A moment hierarchy for Mn₂₄ as a fullerene cage of 12 pentagons and 2 hexagons

Sites 1, 2, 8, 9, 10, 11, 14, 15, 16, 17, 23, 24 are Mn²⁺ (s = 5/2); sites 3…7, 12, 13, 18…22 are Mn³⁺ (s = 2). H = Σ J Sᵢ·Sⱼ over 36 bonds (model values, cm⁻¹):
J = 10 on 3–4, 3–13, 4–5, 5–6, 6–7, 7–18, 12–13, 12–22, 18–19, 19–20, 20–21, 21–22
J = 6 on 1–5, 2–3, 4–15, 6–16, 7–8, 9–19, 10–21, 11–12, 13–14, 17–18, 20–24, 22–23
J = 1 on 1–2, 1–8, 2–11, 8–9, 9–10, 10–11, 14–15, 14–23, 15–16, 16–17, 17–24, 23–24
It has 5.3×10¹⁷ states and 24 site symmetries. Enclose its ground-state energy E₀.

Bounds are rounded outwards (lower ones down, upper ones up). Gaps and percentages come from the printed bounds.

Luttinger–Tisza. As a matrix, J + diag(μ) ⪰ 0 for μ = 3.4 on {1,2,8,9,10,11,14,15,16,17,23,24} and 26.8 on {3…7,12,13,18…22}. Then H + ½Σ μSᵢ² is a sum of squares, and E₀ ≥ −½Σ μ s(s+1) = −½(12×3.4×8.75 + 12×26.8×6) ≥ −1143.30. With s² instead, unentangled states have ⟨H⟩ ≥ −770.70.

Or split H into solvable pieces and their symmetry images, and add up the minima. S(A) sums the spins on the sites A:
  0.5 S₁·S(2,5,8) ≥ −0.5×(5/2)×(7 + 1) = −10 [12 images]
  5 S₃·S(2,4,13) ≥ −5×2×(13/2 + 1) = −75 [12 images]
  0.5 S₁·S₅ ≥ −0.5×2×(5/2 + 1) = −3.5 [12 images]
Pairs in several pieces get their full J: 2×0.5 = 1 on 1–2; 5 + 2×0.5 = 6 on 1–5; 2×5 = 10 on 3–4 (and pairs equivalent by symmetry). So E₀ ≥ −12×10 − 12×75 − 12×3.5 = −1062. Luttinger–Tisza's optimum would make 5 S₃·S(2,4,13) ≈ −94, below its minimum.

Matrix-product states of spin 1 keeping 10, 30, 100 and 300 multiplets (120 s) certify E₀ ≤ −867.40, −872.82, −874.73 and −875.14. From below, minimize ⟨H⟩ over moments that obey ⟨O†O⟩ ≥ 0 for O in a growing span of operators, and two commutator conditions that any ground state meets. Quadratics are Sᵢ·Sⱼ, Sᵢ×Sⱼ and the symmetric traceless tensors SᵢᵃSⱼᵇ (also with i = j). Gaps are relative to the best trial energy, −875.14:
  the identity and the 24 spins, which is Luttinger–Tisza with the best μ (19 moments, <0.1 s): E₀ ≥ −1138.10, gap 30%
  + quadratics on the 36 bonds (175 moments, 0.1 s): E₀ ≥ −894.85, gap 2.3%
  + quadratics on 108 pairs within distance 2 (779 moments, 1 s): E₀ ≥ −885.72, gap 1.2%
  + quadratics on all 276 pairs (1740 moments, 20 s): E₀ ≥ −883.39, gap 0.94%
  + ⟨[H, Sᵢ·Sⱼ×Sₖ]⟩ = 0 (1740 moments, 19 s): E₀ ≥ −883.29, gap 0.93%
  + ⟨[O†, [H, O]]⟩ ≥ 0 (1740 moments, 47 s): E₀ ≥ −882.88, gap 0.88%
  + Sᵢ(Sⱼ·Sₖ) and Sᵢ·Sⱼ×Sₖ on connected sites (3821 moments, 89 s): E₀ ≥ −878.35, gap 0.37%
So −36.598 ≤ E₀/24 ≤ −36.464. Entanglement gains at least −770.7 + 875.14 = 104.44 cm⁻¹, and the enclosure's width, 3.21, is 3.1% of that.

The quadratics gain 254.71 in reaching −883.39. That bound falls to −908.27 (10% of the gain lost) without Sᵢ·Sⱼ, falls to −1053.99 (67% of the gain lost) without Sᵢ×Sⱼ and barely changes without the tensors.

Uncertified mean ⟨Sᵢ·Sⱼ⟩ in the last relaxation (trial state in brackets), for 138 of the 276 pairs:
  distance 1: 2.69 (4.30) on 12 pairs like 1–2, −5.58 (−5.74) on 12 pairs like 1–5, −4.24 (−4.28) on 12 pairs like 3–4
  distance 2: −3.28 (−3.82) on 24 pairs like 1–3, 4.16 (4.48) on 24 pairs like 1–4, 4.35 (4.60) on 12 pairs like 1–9, 3.13 (3.24) on 12 pairs like 3–5
  distance 3: 3.17 (4.03) on 6 pairs like 1–10
  distance 4: −3.16 (−4.17) on 12 pairs like 1–14
  distance 5: −3.99 (−4.47) on 12 pairs like 1–23
The pieces' gap of 21% arises as the trial state's unrounded correlations give 0.5 S₁·S(2,5,8) ≈ 1 against −10, 5 S₃·S(2,4,13) ≈ −71.5 against −75 and 0.5 S₁·S₅ ≈ −2.87 against −3.5.

With ⟨H⟩ at most the trial energy, quadratics and commutators certify that in any ground state ⟨Sᵢ·Sⱼ⟩, averaged over the 12 pairs like 1–2, is in [−2.16, 5.63], which leaves its sign open. Likewise S(S+1) ≤ 34.6, so the total spin is at most 5.